Testing six moments of three qubits

X, Y, Z are Pauli matrices. Does any state have these means?
  (a) ⟨X₁⟩ = −0.4, ⟨X₁Z₂⟩ = 0.7, ⟨Y₁Y₂⟩ = 0.5, ⟨Z₁X₂⟩ = −0.3, ⟨X₁X₂X₃⟩ = 0.5, ⟨Z₁Z₂X₃⟩ = −0.3
  (b) ⟨X₁⟩ = 0, ⟨X₁Z₂⟩ = 0, ⟨Y₁Y₂⟩ = −0.4, ⟨Z₁X₂⟩ = −0.9, ⟨X₁X₂X₃⟩ = −0.4, ⟨Z₁Z₂X₃⟩ = −0.6
  (c) ⟨X₁⟩ = −0.1, ⟨X₁Z₂⟩ = 0.5, ⟨Y₁Y₂⟩ = −0.8, ⟨Z₁X₂⟩ = −0.3, ⟨X₁X₂X₃⟩ = 0.1, ⟨Z₁Z₂X₃⟩ = 0.1
  (d) ⟨X₁⟩ = 0, ⟨X₁Z₂⟩ = 0.8, ⟨Y₁Y₂⟩ = 0.4, ⟨Z₁X₂⟩ = 0.4, ⟨X₁X₂X₃⟩ = 0.4, ⟨Z₁Z₂X₃⟩ = −0.2

(a) For A = x₁·X₂ + x₂·Z₁Z₂ + x₃·iY₁Z₂ + x₄·iX₁Y₂ + x₅·X₁X₃ with real x, every state has ⟨A†A⟩ = xᵀMx ≥ 0. Here Mᵢⱼ is the real part of ⟨Oᵢ†Oⱼ⟩, for the operators O in A:
  M₁₁ = 1; M₁₂ = 0; M₁₃ = ⟨Y₁Y₂⟩; M₁₄ = −⟨X₁Z₂⟩; M₁₅ = ⟨X₁X₂X₃⟩
  M₂₂ = 1; M₂₃ = ⟨X₁⟩; M₂₄ = 0; M₂₅ = 0
  M₃₃ = 1; M₃₄ = −⟨Z₁X₂⟩; M₃₅ = −⟨Z₁Z₂X₃⟩
  M₄₄ = 1; M₄₅ = 0
  M₅₅ = 1
With the given numbers, M = [[1, 0, 0.5, −0.7, 0.5], [0, 1, −0.4, 0, 0], [0.5, −0.4, 1, 0.3, 0.3], [−0.7, 0, 0.3, 1, 0], [0.5, 0, 0.3, 0, 1]]. No principal 2 × 2 minor is negative. Completing squares,
  10xᵀMx = (2/5)(5x₂ − 2x₃)² + (1/10)(−7x₁ + 3x₃ + 10x₄)² + (1/10)(5x₁ + 3x₃ + 10x₅)² + (1/65)(13x₁ + 28x₃)² − (71/13)x₃².

The squared forms are independent, so a negative coefficient makes xᵀMx negative for some x, and no state has these means. For example, A = 2X₂ − Z₁Z₂ − 2iY₁Z₂ + 2iX₁Y₂ − X₁X₃ demands 14 − 8⟨Y₁Y₂⟩ − 8⟨X₁Z₂⟩ − 4⟨X₁X₂X₃⟩ + 4⟨X₁⟩ + 8⟨Z₁X₂⟩ − 4⟨Z₁Z₂X₃⟩ ≥ 0, but 14 − 8·0.5 − 8·0.7 − 4·0.5 + 4·(−0.4) + 8·(−0.3) − 4·(−0.3) = −0.4.

(b) With the given numbers, M = [[1, 0, −0.4, 0, −0.4], [0, 1, 0, 0, 0], [−0.4, 0, 1, 0.9, 0.6], [0, 0, 0.9, 1, 0], [−0.4, 0, 0.6, 0, 1]]. Completing squares,
  10xᵀMx = 10x₂² + (1/10)(9x₃ + 10x₄)² + (2/5)(5x₁ − 2x₃ − 2x₅)² + (1/30)(3x₃ + 44x₅)² − (842/15)x₅².

No state has these means: A = 2iY₁Z₂ − 2iX₁Y₂ − X₁X₃ demands 9 + 8⟨Z₁X₂⟩ + 4⟨Z₁Z₂X₃⟩ ≥ 0, but 9 + 8·(−0.9) + 4·(−0.6) = −0.6.

(c) With the given numbers, M = [[1, 0, −0.8, −0.5, 0.1], [0, 1, −0.1, 0, 0], [−0.8, −0.1, 1, 0.3, −0.1], [−0.5, 0, 0.3, 1, 0], [0.1, 0, −0.1, 0, 1]]. Completing squares,
  10xᵀMx = (1/10)(10x₂ − x₃)² + (1/10)(−5x₁ + 3x₃ + 10x₄)² + (1/10)(x₁ − x₃ + 10x₅)² + (1/185)(37x₁ − 32x₃)² + (249/74)x₃².

No square has a negative coefficient, which proves nothing by itself. But the means are those of 2|↑↑↑⟩ + 3|↑↓↓⟩ + |↓↑↑⟩ − 2|↓↑↓⟩ + |↓↓↑⟩ − |↓↓↓⟩ (with Z = 1 on ↑), of squared norm 20.

(d) With the given numbers, M = [[1, 0, 0.4, −0.8, 0.4], [0, 1, 0, 0, 0], [0.4, 0, 1, −0.4, 0.2], [−0.8, 0, −0.4, 1, 0], [0.4, 0, 0.2, 0, 1]]. Completing squares,
  5xᵀMx = 5x₂² + (1/5)(−4x₁ − 2x₃ + 5x₄)² + (1/5)(2x₁ + x₃ + 5x₅)² + x₁² + 4x₃².

The means pass, and are those of |↑↑↑⟩ + |↑↑↓⟩ + 2|↑↓↑⟩ + |↓↑↑⟩ + |↓↑↓⟩ − |↓↓↑⟩ + |↓↓↓⟩, of squared norm 10.